An acceptor in a cubic valence band

The Luttinger parameters are γ₁ = 1, γ₂ = 0.1 and γ₃ = 0.4. With spin-3/2 matrices J, in effective atomic units, H = 0.625p² − 0.1Σ_a p_a²J_a² − 0.4Σ_(a<b) p_ap_b(J_aJ_b + J_bJ_a) − 1/r. Enclose E, the lowest level with F_z = L_z + J_z ≡ 1/2 mod 4 and odd parity, in the 3D continuum.

Bounds, including intermediate ones, are rounded outwards (lower ones down, upper ones up), and each ε up to which W ≥ 0 is proved is rounded down; even an exact value may get a small safety margin. Gaps and percentages come from the printed numbers.

The bands' inverse masses are 0.8 and 1.2 along [001], and 0.2 and 1.8 along [111]. The kinetic energy is ½p·Gp for a 12×12 matrix G, whose symmetric choice has eigenvalues −0.2325 (×4), 1.032 (×4), 2 (×2) and 2.4 (×2). The momenta commute, so −½iε_abc J_c + 0.4iε_abc J_c³ can be added to G_ab for free, which makes them 0.2 (×8), 2 (×2) and 3.2 (×2).

The kinetic energy is at least 0.0995p², and the sector's lowest Coulomb level has n = 2, so E ≥ −1/(2·0.199·2²) ≥ −0.6282. From above, the trial function r e^(−λr) with nℓ, m, spin = 2p, 1, −1/2 has ⟨H⟩ = 0.48λ² − 0.5λ, and λ = 0.52 gives E ≤ −0.1302.

To prove E ≥ ε, show that H − ε has no negative eigenvalue. For a share t of the kinetic energy, write H − ε = [t(p² + λ²)/2 − 1/r] + W. The bracket is diagonal in the Sturmians, which are Coulomb functions with the common exponent λ and ⟨1/r⟩ = 1. Its entries are tλn − 1, with n = radial nodes + ℓ + 1, so only the first few are negative. W is a sum of squares ‖Xψ‖². Projecting each Xψ on a few Sturmians can only lower it, and leaves a finite matrix (Bazley–Fox).

Now every square is projected on n ≤ N + 1 and ℓ ≤ max ℓ + 1. The upper bound is Rayleigh–Ritz's on n ≤ N, with its own λ, and both are checked in interval arithmetic.
N | max ℓ | functions | λ | t | lower | upper | gap/binding | seconds, given λ
2 | 1 | 3 | 2.1 | 0.19 | −0.435 | −0.246 | 0.55 | 0.2
3 | 2 | 6 | 2 | 0.19 | −0.429 | −0.246 | 0.53 | 0.1
4 | 3 | 16 | 2 | 0.18 | −0.361 | −0.325 | 0.10 | 0.2
6 | 5 | 47 | 2 | 0.17 | −0.3483 | −0.3402 | 0.024 | 0.2
8 | 6 | 89 | 2 | 0.17 | −0.3467 | −0.3416 | 0.015 | 0.2
11 | 7 | 212 | 2.5 | 0.11 | −0.34486 | −0.34404 | 0.0024 | 0.4
15 | 8 | 356 | 2 | 0.17 | −0.34473 | −0.34411 | 0.0018 | 0.9
19 | 9 | 690 | 2.5 | 0.11 | −0.34453 | −0.34442 | 3.2e-4 | 3
The binding energy obeys 0.34442 ≤ −E ≤ 0.34453, and relative gaps use its lower end. The earlier lower bound falls short of the best upper one by 82% (G's least eigenvalue).

At N = 11 and ε = −0.34486, W = ½p·(G − 0.11)p + 0.00111.

Keeping only the lowest angular momenta, at N = 11 and the same λ, with t searched afresh:
max ℓ | its weight in ψ at N = 19 (uncertified) | lower | upper
1 | 0.8808 | −0.438 | −0.246
3 | 0.1001 | −0.360 | −0.327
5 | 0.0173 | −0.3467 | −0.3417

At N = 11 and λ = 2.5, a small t leaves more Sturmians with tλn < 1, and a large t makes W ≥ 0 fail sooner:
t | 1/(tλ) | W ≥ 0 is proved up to ε = | lower
0.01 | 40.0 | −0.0313 | none found
0.03 | 13.3 | −0.0938 | none found
0.06 | 6.67 | −0.1875 | −0.34512
0.11 | 3.64 | −0.3438 | −0.34486
0.15 | 2.67 | −0.4688 | −0.469

The best Ritz function's moments (uncertified), with the first trial's in brackets, are ⟨1/r⟩ ≈ 0.689 (0.260), ⟨r⟩ ≈ 1.87 (4.81), ⟨p²⟩ ≈ 2.22 (0.270), ⟨J_z⟩ ≈ 0.722 (−0.500) and ⟨J_z²⟩ ≈ 1.24 (0.250).

Other levels, bounded the same way:
sector | level | lower | upper | level − E ≥ | ≤
F_z ≡ 3/2 mod 4, even | 1 | −0.8419 | −0.8392 | −0.4975 | −0.4946
F_z ≡ 1/2 mod 4, even | 1 | −0.8419 | −0.8392 | −0.4975 | −0.4946
F_z ≡ 3/2 mod 4, odd | 1 | −0.34471 | −0.34411 | −0.00029 | 0.00042

Varying a factor on γ₂ and γ₃:
factor | binding at least | at most
0.3 | 0.14917 | 0.14918
0.6 | 0.19180 | 0.19182
0.9 | 0.28349 | 0.28362
1 | 0.34442 | 0.34453